Is there a gap in a chain of 4 species with biased exchange?

Each site of an infinite chain has the states |0⟩, |1⟩, |2⟩, |3⟩, and H = Σhᵢ, where hᵢ acts on 2 consecutive sites as P₁ + P₂ + P₃ + P₄ + P₅ + P₆ + P₇, with orthogonal projectors on
P₁: 2|01⟩ − 3|10⟩
P₂: |02⟩ − 4|20⟩
P₃: 2|03⟩ − |30⟩
P₄: |12⟩ − 3|21⟩
P₅: 2|13⟩ − 3|31⟩
P₆: 2|23⟩ − 3|32⟩
P₇: the span of |22⟩, |33⟩
Bound Δ, the infimum of the positive spectrum over all finite defects and domain walls between zero-energy states.

All bounds are rounded outwards (lower ones down, upper ones up). The percentage after “at least” comes from the printed bounds, and is rounded down.

The moves conserve the counts N(1), N(2) and N(3). Up to period 3, the repeating patterns on which no term acts are 0 and 1.

Upper bounds. H maps a finite defect in such patterns only to other shapes and positions of it, and any positive level among these is at least Δ (z is the Bloch phase per step, tried at ±1). A search of hundreds of defects for low levels gave these examples:
- …000 2 000… only hops, in steps of 1. On it 17H = 17 − 4z − 4z⁻¹. At z = 1 this is 9/17.
- …000 3 000… only hops, in steps of 1. On it 5H = 5 − 2z − 2z⁻¹. At z = 1 this is 1/5.
- …000 1 000… only hops, in steps of 1. On it 13H = 13 − 6z − 6z⁻¹. At z = 1 this is 1/13.
- …111 03 111… reaches more than 1000 shapes. Keeping 3, 10, 40, 200, 1000 of them, always adding the narrowest neighbour (widths up to 3, 6, 21, 101, 501), and minimizing ⟨H²⟩/⟨H⟩, which ignores zero modes, gives Δ ≤ 0.708, 0.152, 0.0481, 0.0481, 0.0481, the last at z = 1.

On 3 sites, h₁+h₂ splits the strings on which it acts into connected classes. Those with the lowest nonzero levels are:
001 010 100 (and 2 more with this spectrum): [[4,−6,0], [−6,13,−6], [0,−6,9]]/13, eigenvalues 0, 7/13, 19/13
003 030 300: [[4,−2,0], [−2,5,−2], [0,−2,1]]/5, eigenvalues 0, 3/5, 7/5
013 031 103 130 301 310: [[40,−30,−30,0,0,0], [−30,97,0,0,−26,0], [−30,0,97,−26,0,0], [0,0,−26,33,0,−30], [0,−26,0,0,33,−30], [0,0,0,−30,−30,90]]/65, characteristic polynomial x(x − 2)(169x² − 338x + 101)², eigenvalues 0, (13 − 2√17)/13 (×2), (13 + 2√17)/13 (×2), 2
023 032 203 230 302 320: [[405,−510,−260,0,0,0], [−510,1649,0,0,−442,0], [−260,0,1924,−442,0,0], [0,0,−442,561,0,−510], [0,−442,0,0,286,−260], [0,0,0,−510,−260,1805]]/1105, characteristic polynomial x(x − 2)(221x² − 442x + 105)², eigenvalues 0, 0.276 (×2), 1.72 (×2), 2
033 303 330: [[9,−2,0], [−2,5,−2], [0,−2,6]]/5, eigenvalues 3/5, 7/5, 2
123 132 213 231 312 321: [[53,−60,−39,0,0,0], [−60,130,0,0,−60,0], [−39,0,157,−60,0,0], [0,0,−60,130,0,−60], [0,−60,0,0,103,−39], [0,0,0,−60,−39,207]]/130, eigenvalues 0, 7/13 (×2), 19/13 (×2), 2
133 313 331 (and 2 more with this spectrum): [[17,−6,0], [−6,13,−6], [0,−6,22]]/13, eigenvalues 7/13, 19/13, 2

Lower bounds. Let εₘ be the least nonzero level of m consecutive terms with open ends. Terms more than 1 apart commute, so their products are ≥ 0, and ‖h‖ ≤ 1. Squaring the block and adding its translates, as Knabe did, then gives Δ ≥ (mεₘ − 1)/(m − 1), which no length below makes positive. A semidefinite program also looks for a γ for which H² − γH splits into positive m-term pieces and positive distant products, so Δ ≥ γ.
m | largest matrix | εₘ ≥ | in the class of | unknowns in the program | γ | seconds
2 | 6 | 0.2755 | 023 | 8 | fails (≈ −0.45) | 0.04
3 | 24 | 0.1578 | 0123 | 116 | fails (≈ −0.072) | 0.1
4 | 60 | 0.0882 | 00123 | 1358 | fails (≈ −0.027) | 1
5 | 180 | 0.0521 | 001123 | – | not run | 0.3

So Δ ≤ 0.0481, and none of these lower bounds is positive. The level ε₅ exceeds Δ by at least 8.3%.